A sum of squares for a compass model on an infinite chain of period two

Each site has a spin ½ with Pauli matrices X, Y, Z, and a string is a product of these. H is the sum of h over all shifts of the site numbers by multiples of 2. Enclose the ground-state energy per cell, e₀, for
  (a) h = X₁X₂ + Z₂Z₃
  (b) h = −2X₁X₂ − Z₂Z₃

Bounds are rounded outwards (lower ones down, upper ones up). Unless stated otherwise, percentages come from the rounded numbers as printed.

(a) Giving each term its own lowest eigenvalue, e₀ ≥ −2. The aim is to write the energy as a constant plus squares A†A, whose means cannot be negative. H is unchanged by shifts. Average the ground state over them, and write ≃ between operators that then have equal means. In A†A, two strings with real coefficients leave a cross term only if they commute, and a relative factor i reverses that. Take
  A₁ = 2 + 3X₃X₄ − iX₁Y₂Z₃ − 2iX₃Y₄Z₅
    A₁†A₁ = 18 + 12X₃X₄ − 6X₁Y₂Y₃X₄ + 12Z₄Z₅ ≃ 18 + 12X₁X₂ − 6X₁Y₂Y₃X₄ + 12Z₂Z₃
  A₂ = 2Z₂ + 2Z₃ + iX₁Y₂ + iY₃X₄
    A₂†A₂ = 10 + 8Z₂Z₃ + 4X₁X₂ + 4X₃X₄ + 2X₁Y₂Y₃X₄ ≃ 10 + 8Z₂Z₃ + 8X₁X₂ + 2X₁Y₂Y₃X₄
Let W = A₁†A₁ + 3A₂†A₂, and compare it with the energy term by term:
operator | coefficient in W | in 36h
X₁X₂ | 12 + 3·8 = 36 | 36
Z₂Z₃ | 12 + 3·8 = 36 | 36
X₁Y₂Y₃X₄ | −6 + 3·2 = 0 | 0
1 | 18 + 3·10 = 48 | 0
So 36h ≃ W − 48. As ⟨W⟩ ≥ 0, e₀ ≥ −4/3 ≥ −1.3334.

For an upper bound, take the state (unnormalized, with Z = 1 on ↑), repeated every two sites:
  |↑↓⟩ − 4|↓↑⟩ on sites 1 and 2, with ⟨Z₁⟩ = −15/17, ⟨Z₂⟩ = 15/17, ⟨X₁X₂⟩ = −8/17
A term's mean is the product of its parts' means in the blocks. This gives ⟨h⟩ = −8/17 + (15/17)·(−15/17) = −361/289 ≤ −1.2491.

Hence −1.3334 ≤ e₀ ≤ −1.2491, a gap of 6.7% of the trial energy's depth below the spectrum's mean (at 0). A ring of 12 sites gives −1.288 (uncertified). Of the unrounded lower bound's slack in that ring, in shares rounded to add up, the squares in turn hold 69%, 31%.

(b) Term by term, e₀ ≥ −3. Average as before. Take
  A₁ = 3 − 3X₃X₄ − iX₁Y₂Z₃ − iX₃Y₄Z₅
    A₁†A₁ = 20 − 18X₃X₄ + 6X₁Y₂Y₃X₄ − 6Z₄Z₅ ≃ 20 − 18X₁X₂ + 6X₁Y₂Y₃X₄ − 6Z₂Z₃
  A₂ = 4Z₂ − 3Z₃ − 3iX₁Y₂ + 2iY₃X₄
    A₂†A₂ = 38 − 24Z₂Z₃ − 24X₁X₂ − 12X₃X₄ − 12X₁Y₂Y₃X₄ ≃ 38 − 24Z₂Z₃ − 36X₁X₂ − 12X₁Y₂Y₃X₄
Let W = 2A₁†A₁ + A₂†A₂:
operator | in W | in 36h
X₁X₂ | 2·(−18) − 36 = −72 | −72
Z₂Z₃ | 2·(−6) − 24 = −36 | −36
X₁Y₂Y₃X₄ | 2·6 − 12 = 0 | 0
1 | 2·20 + 38 = 78 | 0
So 36h ≃ W − 78. Thus e₀ ≥ −13/6 ≥ −2.1667.

For an upper bound, start from the uniform mixture with X₁X₂ = X₃X₄ = 1, repeated every four sites. With c = cos θ and s = sin θ, U = exp(iθG/2) has U†PU = cP + i·sPG if P anticommutes with G. Apply U, with all its repeats, in turn for
  G = X₃Y₄Z₅, c₁ = 40/41, s₁ = 9/41
  G = Z₂Y₃X₄, c₂ = 40/41, s₂ = 9/41
Only products of the fixed strings have nonzero means in the starting state, so ⟨X₁X₂⟩ = ⟨X₃X₄⟩ = c₁c₂ = 1600/1681, ⟨Z₂Z₃⟩ = c₁s₂ = 360/1681, ⟨Z₄Z₅⟩ = s₁c₂ = 360/1681. The terms of h and of its shift by 2 give e₀ ≤ [−2·(1600/1681) − 360/1681 − 2·(1600/1681) − 360/1681]/2 = −3560/1681 ≤ −2.1177.

Hence −2.1667 ≤ e₀ ≤ −2.1177, a gap of 2.3% of the trial energy's depth below the spectrum's mean (at 0). A ring of 12 sites gives −2.128. The squares hold 42%, 58%.